The mixture A₆B₄ in a one-dimensional trap, with contact forces

Six bosons A of mass 6 and four bosons B of mass 1 move in ℝ, each with p²/2m + ½mx² (ħ = ω = 1). A pair at distance r has V = 0.25δ(r) for AA, V = −0.25δ(r) for AB and V = −0.5δ(r) for BB. E is the ground-state energy.

Bounds, including those on the pairs' levels, are rounded outwards (lower ones down, upper ones up). The gap and percentages come from the printed numbers.

The total mass is 36 + 4 = 40. Post's identity makes H − 1/2 a sum of pair terms ½wp² + ½kr² + V, with k = mm′/40 and w = (m + m′)²/(40mm′). For gδ(r) the lowest level is η√(wk), where 2Γ(¾ − η/2)/Γ(¼ − η/2) = −γ and γ = g/(w³k)^¼.
pair | number | k | w | √(wk) | γ | η | level ≥
AA | 15 | 9/10 | 1/10 | 0.3000 | 1.4434 | 0.9931 | 0.2979
AB | 24 | 3/20 | 49/240 | 0.1750 | −1.3226 | −0.7638 | −0.1337
BB | 6 | 1/40 | 1/10 | 0.05000 | −7.07107 | −24.9950 | −1.2498
So E ≥ 0.5 + 15 × 0.2979 − 24 × 0.1337 − 6 × 1.2498 = −5.7391.

The internal kinetic energy of A₆ and B₄ can be reshared, since any normalized mix of pᵢ − P/N, pⱼ − P′/N′ and two species' relative momentum is conjugate to r, with P and P′ their total momenta. A share s from N bosons of total mass M gives like pairs w = 4s/M, and n unlike pairs √w = Σ√(s(N − 1)²/Mn) + √((M + M′)²/40MM′n). A gives 0.51 (was 9/10) to AA and 0.49 (was 1/10) to AB; B gives 0.56 (was 9/10) to AB and 0.44 (was 1/10) to BB (30 ms to optimize).
pair | w, rounded down | √(wk) | γ | η | level ≥
AA | 0.51 × 1/9 ≥ 0.056666 | 0.2258 | 2.210 | 1.1109 | 0.2508
AB | [√(0.49 × 25/864) + √(0.56 × 3/32) + √(5/432)]² ≥ 0.20773 | 0.1765 | −1.30555 | −0.7394 | −0.1306
BB | 0.44 × 1 ≥ 0.44000 | 0.10488 | −2.32753 | −2.66477 | −0.2795
Now E ≥ 0.5 + 15 × 0.2508 − 24 × 0.1306 − 6 × 0.2795 = −0.5494.

From above take exp(−½Σar²), with a = 0.5 for AA, 0.35 for AB and 0.24 for BB. A pair has ⟨r²⟩ = (1/2)R and ⟨δ⟩ = 1/√(πR), where R is its resistance in a network of conductances a. Modes within A have stiffness 6 × 0.5 + 4 × 0.35 = 4.4 and within B have stiffness 6 × 0.35 + 4 × 0.24 = 3.06. Energies are rounded up.
pair | R | (1/4)a(1/m + 1/m′) | (1/4)kR | ⟨V⟩ | all such pairs
AA | 2/4.4 ≈ 0.4545 | 0.0417 | 0.1023 | 0.2093 | 5.2995
AB | (5/6)/4.4 + (3/4)/3.06 + 1/8.400 ≈ 0.5535 | 0.1021 | 0.0208 | −0.1895 | −1.5984
BB | 2/3.06 ≈ 0.6536 | 0.1200 | 0.0041 | −0.3489 | −1.3488
With the centre of mass, E ≤ 2.8523.

So −0.5494 ≤ E ≤ 2.8523. The gap 3.4017 is 35% of the trial state's Σ|⟨V⟩| = 9.78, and resharing closed 60% of Post's. Gaussians of the unrounded widths overshoot the reshared levels by totals of 1.3795 for AA, 1.3373 for AB and 0.6180 for BB, leaving 0.0669 for the trial state's extra kinetic energy and rounding. Attraction wins, as E is below the free 5.

Changing only AB gives:
V for AB | A's share to AB | Post | reshared | upper
0.25δ(r) | 0.13 | 1.537 | 7.331 | 9.805
−0.125δ(r) | 0.27 | −2.473 | 2.966 | 4.978
−0.5δ(r) | 0.76 | −17.080 | −10.300 | −2.402